Weighted clusters for the spin-1/2 Heisenberg model on the triangular kagome lattice, J = (0.2, 1)

Spins 1/2 sit on the infinite triangular kagome lattice (a kagome lattice with a small triangle set into each triangle). Its 2D cell has nine sites (A1 to A3, B1 to B6), and B5(0,−1) is B5 shifted by (0,−1) cells. Each cell's 18 bonds form two symmetry classes:
class 1, J₁ = 0.2: A1–B1, A1–B3, A1–B5(0,−1), A1–B6(0,−1), A2–B1, A2–B2, A2–B4, A2–B5, A3–B2, A3–B3, A3–B4(−1,0), A3–B6(−1,0) (making a connected net)
class 2, J₂ = 1: B1–B2, B1–B3, B2–B3, B4–B5, B4–B6, B5–B6 (making triangles)
H = Σ J Sᵢ·Sⱼ counts each bond once, with ħ = 1. Bound the ground-state energy per site, e.

Bounds are rounded outwards (lower ones down, upper ones up), and a tiny safety margin can shift even round values. Gaps and percentages come from the printed numbers.

Let c₁, c₂ be the means of ⟨S·S⟩ over each class. Then e = (4/15)c₁ + (2/3)c₂. Adding angular momenta shows 2c₁ + c₂ ≥ −3/4 on a triangle (A2, B1, B2) and 3c₂ ≥ −3/4 on a triangle (B1, B2, B3). Multiplying by 2/15 and 8/45 and summing gives e ≥ −0.2334.

Any state bounds e from above. These repeat a unit along the given cell vectors, perhaps with commuting or disjoint gates on top, so that interval arithmetic can evaluate them on the infinite lattice.
optimized unit | repeated by | e ≤
nine unentangled spins | (1,0) (0,1) | −0.1166
nine spins with 18 commuting gates exp(−iθSᶻSᶻ), one a bond, in local axes | (1,0) (0,1) | −0.2028
one 15-site and one 12-site cluster | (1,0) (1,−3) | −0.2186
one 16-site and one 11-site cluster joined by four 4-site gates | (1,1) (1,−2) | −0.2200

For Anderson's cluster bound, spread one cell's total couplings, 2.4 for c₁ and 6 for c₂, over the matching terms in a cluster, to make an operator W. Averaged over its symmetry copies, ⟨W⟩ = 9e in the ground state, so e ≥ λ/9 for its lowest eigenvalue λ. The weights can be tuned, and other terms added with weights that cancel over equivalent places, since neither changes that average. These are six of 49 clusters tried with tuned weights, each the best trade-off of bound and simplicity in its size range, except II, picked as a weaker contrast:
I, B1 with two of its four neighbours and one further site: B1, B2, B3, A3
II, A1 with its four neighbours: A1, B1, B3, B5(0,−1), B6(0,−1)
III, B1 with its four neighbours and three further sites: B1, B2, B3, A3, A1, A2, B4(−1,0), B6(−1,0)
IV, A1 with its four neighbours and six further sites: A1, B1, B3, B5(0,−1), B6(0,−1), B2, B4(0,−1), A2, A3, A2(0,−1), A3(1,−1)
V, a triangle with its five neighbours and five further sites: A2, B1, B2, B3, B4, B5, B6, A1, A3, A1(0,1), A3(1,0), B6(−1,0), B6(0,−1)
VI, A1 with its four neighbours and ten further sites: A1, B1, B3, B5(0,−1), B6(0,−1), B2, B4(0,−1), A2, A3, A2(0,−1), A3(1,−1), B4, B2(0,−1), B4(−1,0), B2(1,−1)

The table has certified lower bounds on e, with the number of free weights in brackets. The gap is from a row's best bound to the best trial state's energy, relative to that energy's magnitude, 0.2200.
cluster | sites | bonds by class | equal weights | tuned weights | added pair terms | added four-site terms | gap | seconds
I | 4 | 2+3 | −0.3001 | −0.2334 (1) | none free | none free | 6.1% | <0.1
II | 5 | 4+2 | −0.5001 | none free | none free | none free | 127% | <0.1
III | 8 | 8+4 | −0.3001 | −0.2275 (5) | −0.2266 (7) | −0.2262 (25) | 2.8% | 0.3
IV | 11 | 12+6 | −0.2292 | −0.2259 (3) | −0.2251 (5) | −0.2248 (20) | 2.2% | 0.5
V | 13 | 14+6 | −0.2403 | −0.2259 (9) | −0.2251 (24) | not run | 2.3% | 3
VI | 15 | 16+6 | −0.2453 | −0.2259 (4) | −0.2250 (11) | not run | 2.3% | 20
On IV, tuned weights close 36% of the gap from −0.2292, added pair terms 8.7% and added four-site terms 3.3%. The 4 sites of I beat the 5 of II by 0.2667.

Number the sites of IV from 1 to 11. Each row's terms share its weight evenly.
for | terms | equal weight | mean in a ground state of that W | tuned weight
c₁ | 1–2, 1–3, 1–4, 1–5 | 0.8 | −0.161 | 1.6
c₁ | 2–8, 3–9, 4–10, 5–11 | 0.8 | −0.229 | 0.6
c₁ | 6–8, 6–9, 7–10, 7–11 | 0.8 | −0.313 | 0.2
c₂ | 2–3, 4–5 | 2 | −0.376 | 2.3
c₂ | 2–6, 3–6, 4–7, 5–7 | 4 | −0.187 | 3.7
Equal weights let c₂ be −0.376 on 2–3 but −0.187 on the equivalent 2–6. Tuning gives these two terms the weights 1.2 and 0.93, and both means become −0.250 in a mixture of the tuned W's lowest states. For total Sᶻ = 1/2, 3/2, 5/2, 7/2, 9/2, W's lowest levels are −2.0334, −2.0167, −1.9014, −1.6813, 0.2094, and no other sector goes below the least of them. With these rounded weights, interval Cholesky factorization proves W ≥ −2.0334, so e ≥ −0.2260. The table's −0.2259 comes from a separate certificate, with the weights tuned to seven decimals.

That optimum still tells apart operators that the lattice makes equivalent. Added terms equalize the set below, the best of up to four tried, using one of the two further free weights.
added terms | mean beforehand | weight
S·S on 1–8, 1–9, 1–10, 1–11 | −0.059 | 0.09
S·S on 8–9, 10–11 | −0.214 | −0.09
The five earlier weights are now 1.44, 0.63, 0.33, 2.2, 3.8. With this rounding, W ≥ −2.0257, so e ≥ −0.2251, a gain of 0.0009.

The best lower bound is the table's entry for IV with added four-site terms, whose certificate isn't printed. So −0.2248 ≤ e ≤ −0.2200, which is 0.1034 to 0.1082 below the unentangled state's −0.1166. Diagonalizing 18 sites with periods (1,0) (1,−2) gives an uncertified −0.2230.
uncertified mean | optimum of cluster IV | best trial state | difference × coefficient in e
c₁ | −0.2182 | −0.2009 | 0.0046
c₂ | −0.2499 | −0.2497 | 0.0001
The last column adds up to 0.0047, which differs from cluster IV's gap of 0.0048 owing to rounding.

Retuning cluster IV, without added terms, at other values of J₁ gives these bounds, beside its uncertified means:
J₁ | e ≥ | c₁ | c₂
−0.4 | −0.2218 | 0.12 | −0.24
−0.2 | −0.1923 | 0.11 | −0.25
0 | −0.1667 | −0.01 | −0.25
0.4 | −0.2856 | −0.22 | −0.25
0.6 | −0.3456 | −0.23 | −0.25
1 | −0.4667 | −0.23 | −0.24
Used as a trial state at another J₁, the original ground state has energy e + ((4/3)c₁)(J₁ − 0.2), which can't be below that row's bound. Since e ≤ −0.2200, J₁ = 1 gives c₁ ≥ (−0.4667 + 0.2200)/(16/15) ≥ −0.232 and J₁ = 0 gives c₁ ≤ (−0.1667 + 0.2200)/(−4/15) ≤ −0.199.